A correlation in the Ashkin–Teller model on the hyperkagome lattice

The infinite hyperkagome lattice has sites A to F in each cell (x,y,z). The bonds are A–B(1,0,0), A–C, A–D, A–F(0,0,−1), B–C, B–E, B–F(−1,0,−1), C–D, C–E, D–E(0,−1,0), D–F, E–F(0,1,0) and their translates, where a bare letter means cell 0. Each site has an arrow at 0, 1, 2 or 3 right angles. δᵢⱼ is 1 for parallel arrows, oᵢⱼ is 1 for opposite ones, and both are otherwise 0. The Boltzmann weight has a factor (3/5)^δᵢⱼ · (3/4)^oᵢⱼ for each bond. Bound ⟨δᵢⱼ⟩ on sites C and E, averaged over the lattice's symmetries, in any periodic Gibbs state.

Bounds are rounded outwards (lower ones down, upper ones up), and the gaps between them come from the printed numbers.

Averaging over lattice symmetries and rotations and reflections of all the spins together keeps a state Gibbs. In a Gibbs state any finite set of free sites has Boltzmann probabilities given its boundary (the Dobrushin–Lanford–Ruelle equations), but the boundary's distribution is unknown. So any quantity's average lies between its least and greatest conditional mean, and terms that average to zero by symmetry may be added to it first. The tables give these conditional means, with one boundary state for each distinct row of means, and in each ⟨X⟩ is the wanted average.

Let site 0 = A be free, with the boundary 1 = B(1,0,0), 2 = C, 3 = D, 4 = F(0,0,−1). Take X = (δ₀₁ + δ₀₂ + δ₀₃ + δ₀₄)/4, Y = (δ₁₄ + δ₂₃)/2, V = (o₀₁ + o₀₂ + o₀₃ + o₀₄)/4 and W = (o₁₄ + o₂₃)/2. By symmetry ⟨X⟩ = ⟨Y⟩ and ⟨V⟩ = ⟨W⟩.
boundary | odds 0:1:2:3 | X | Y | V | W | X − (1/9)(X − Y) − (2/25)(V − W) | X − (1/19)(X − Y)
0000 | 20736:160000:50625:160000 | 0.05298 | 1 | 0.12936 | 0 | 0.14786 | 0.103
0001 | 576:1600:1125:2000 | 0.157 | 1/2 | 0.253 | 0 | 0.175 | 0.175
0002 | 1296:8000:2025:8000 | 0.077 | 1/2 | 0.095 | 1/2 | 0.156 | 0.099
0011 | 16:16:25:25 | 8/41 | 0 | 25/82 | 0 | 0.149 | 0.185
0012 | 36:80:45:100 | 0.1887 | 0 | 113/522 | 1/2 | 0.190 | 0.179
0013 | 16:20:25:20 | 2/9 | 0 | 5/18 | 0 | 0.175 | 0.211
0022 | 81:400:81:400 | 81/962 | 0 | 81/962 | 1 | 0.148 | 0.080
0110 | 16:16:25:25 | 8/41 | 1 | 25/82 | 0 | 0.260 | 185/779
0112 | 20:16:20:25 | 2/9 | 1/2 | 5/18 | 1/2 | 0.271 | 0.237
0113 | 80:36:100:45 | 0.189 | 1/2 | 113/522 | 0 | 0.206 | 0.205
0123 | 1:1:1:1 | 1/4 | 0 | 1/4 | 0 | 0.202 | 0.237
0132 | 1:1:1:1 | 1/4 | 0 | 1/4 | 1 | 0.282 | 0.237
0220 | 81:400:81:400 | 81/962 | 1 | 81/962 | 0 | 0.179 | 0.132
X − (1/9)(X − Y) − (2/25)(V − W) is least at 0000, so ⟨X⟩ ≥ 0.1478. X − (1/19)(X − Y) is greatest at 0110, so ⟨X⟩ ≤ 185/779.

Using every such identity gives a linear program for the boundary states' probabilities. Each row below adds one set of free sites, which replaces any that it contains. Gaps are relative to |⟨δᵢⱼ⟩ − 1/4|, the distance from random states, which is 0.0616 at the last row's midpoint.
region added | unknowns | ⟨δᵢⱼ⟩ ≥ | ⟨δᵢⱼ⟩ ≤ | gap | time
each single site | 18 | 0.148 | 0.234 | 140% | <0.01 s
A, B(1,0,0) | 76 | 0.181 | 0.199 | 29% | 0.02 s
F(0,0,−1), A, B(1,0,0) | 113 | 0.183 | 0.199 | 26% | 0.04 s
A, C, B(1,0,0) | 401 | 0.1840 | 0.1925 | 14% | 0.4 s
A, B, C, B(1,0,0) | 1,185 | 0.1850 | 0.1918 | 11% | 11 s

In row 2, the range is [0.156, 0.244] from one region and its own symmetries alone, the same with identities between single sites and [0.181, 0.199] with those between pairs. The largest shifts, in total variation, that each neighbour alone can cause in a site's distribution sum to as much as 4×460/2349 ≈ 0.783, so Dobrushin's criterion proves the Gibbs state unique. With the weight (3/5)^(δᵢⱼ) changed to w^(δᵢⱼ), row 2 gives [0.082, 0.142] at w = 1/4, [0.130, 0.166] at w = 2/5, [0.214, 0.226] at w = 3/4 and [0.232, 0.242] at w = 5/6.